Quantum Max Cut on a pentagonal prism, with weights

On 10 qubits, hᵢⱼ = (1 − SWAPᵢⱼ)/2 projects on a singlet. Bound the top eigenvalue λ of Σ w hᵢⱼ over the 15 edges:
w = 3 on 1–6, 2–7, 3–8, 4–9, 5–10
w = 2 on 1–2, 1–5, 2–3, 3–4, 4–5, 6–7, 6–10, 7–8, 8–9, 9–10

Bounds are rounded outwards (lower ones down, upper ones up). Percentages come from the printed bounds, and the share of λ that the matching achieves is rounded down.

Any state's score bounds λ from below. A maximum cut, {1,3,7,9,10} | {2,4,5,6,8}, misses 4–5, 9–10, and scores 31/2 as a product state. Singlets on the matching 1–6, 2–7, 3–8, 4–9, 5–10 leave 1/4 on the other edges, and score 15 + 20/4 = 20.

From above, a star of d edges has Σh ≤ (d+1)/2, so the positive parts of 2⟨h⟩ − 1 form a fractional matching. Its dual, yᵢ + yⱼ ≥ w with y = 3 on {4}, 2 on {6,7,8,10} and 1 on {1,2,3,5} (0 elsewhere), gives λ ≤ (35 + 15)/2 = 25.

Squares of Hermitian operators are nonnegative, and expand by h² = h and {hᵢⱼ, hᵢₖ} = (hᵢⱼ + hᵢₖ − hⱼₖ)/2. Images are under the 20 symmetries generated by (2 5)(3 4)(7 10)(8 9), (1 2 3 4 5)(6 7 8 9 10) and (1 6)(2 7)(3 8)(4 9)(5 10).
  (10 − 4(h₁,₂ + h₁,₅) − 7h₁,₆)² = 100 − 42(h₁,₂ + h₁,₅) − 63h₁,₆ − 8h₂,₅ − 14(h₂,₆ + h₅,₆), weight 1, 10 images
The weighted sum is ≥ 0, with constant 10×100 = 1000. Dropping non-edges, each coefficient of −h should reach 42w:
  10 edges like 1–2: 2×42 = 84
  1–6, 2–7, 3–8, 4–9, 5–10: 2×63 = 126
So λ ≤ 1000/42 < 23.8096.

Diagonalization certifies 22.78240 ≤ λ ≤ 22.78241. Measured from the lower end, the stars are 9.7% off and these squares 4.5%. At level k of a hierarchy, a semidefinite program finds the best sum of squares of degree-k polynomials in Paulis or swaps:
  Pauli level 1 (5 moments): λ ≤ 32.1353, 41% off
  swap level 1 (51 moments): λ ≤ 22.9449, 0.71% off
  Pauli level 2 (51 moments): λ ≤ 22.8087, 0.12% off
  swap level 1 plus products of two edges (183 moments, 0.3 s): λ ≤ 22.78241, <0.001% off

Uncertified ⟨h⟩ at swap level 1 (in brackets, the top eigenstate), for one edge of each symmetry class: 0.53 (0.51) on 1–2, 0.83 (0.84) on 1–6.

Total spin 5 scores 0. For each lower total spin S, the top eigenvalue, and its bound from swap level 1 with ⟨hS²⟩ = S(S+1)⟨h⟩ imposed:
  S = 4, irrep [9,1], dimension 10 − 1 = 9: x/2 ≈ 6.618, where x² − 22x + 116 = 0; bound 7.003
  S = 3, irrep [8,2], dimension 45 − 10 = 35: 12.493; bound 13.480
  S = 2, irrep [7,3], dimension 120 − 45 = 75: 17.060; bound 18.389
  S = 1, irrep [6,4], dimension 210 − 120 = 90: 20.332; bound 21.454
  S = 0, irrep [5,5], dimension 252 − 210 = 42: 22.782; bound 22.940
Only S = 0 has a bound reaching λ.

By the printed squares alone, the matching achieves 20/23.8096 ≥ 83.9% of λ.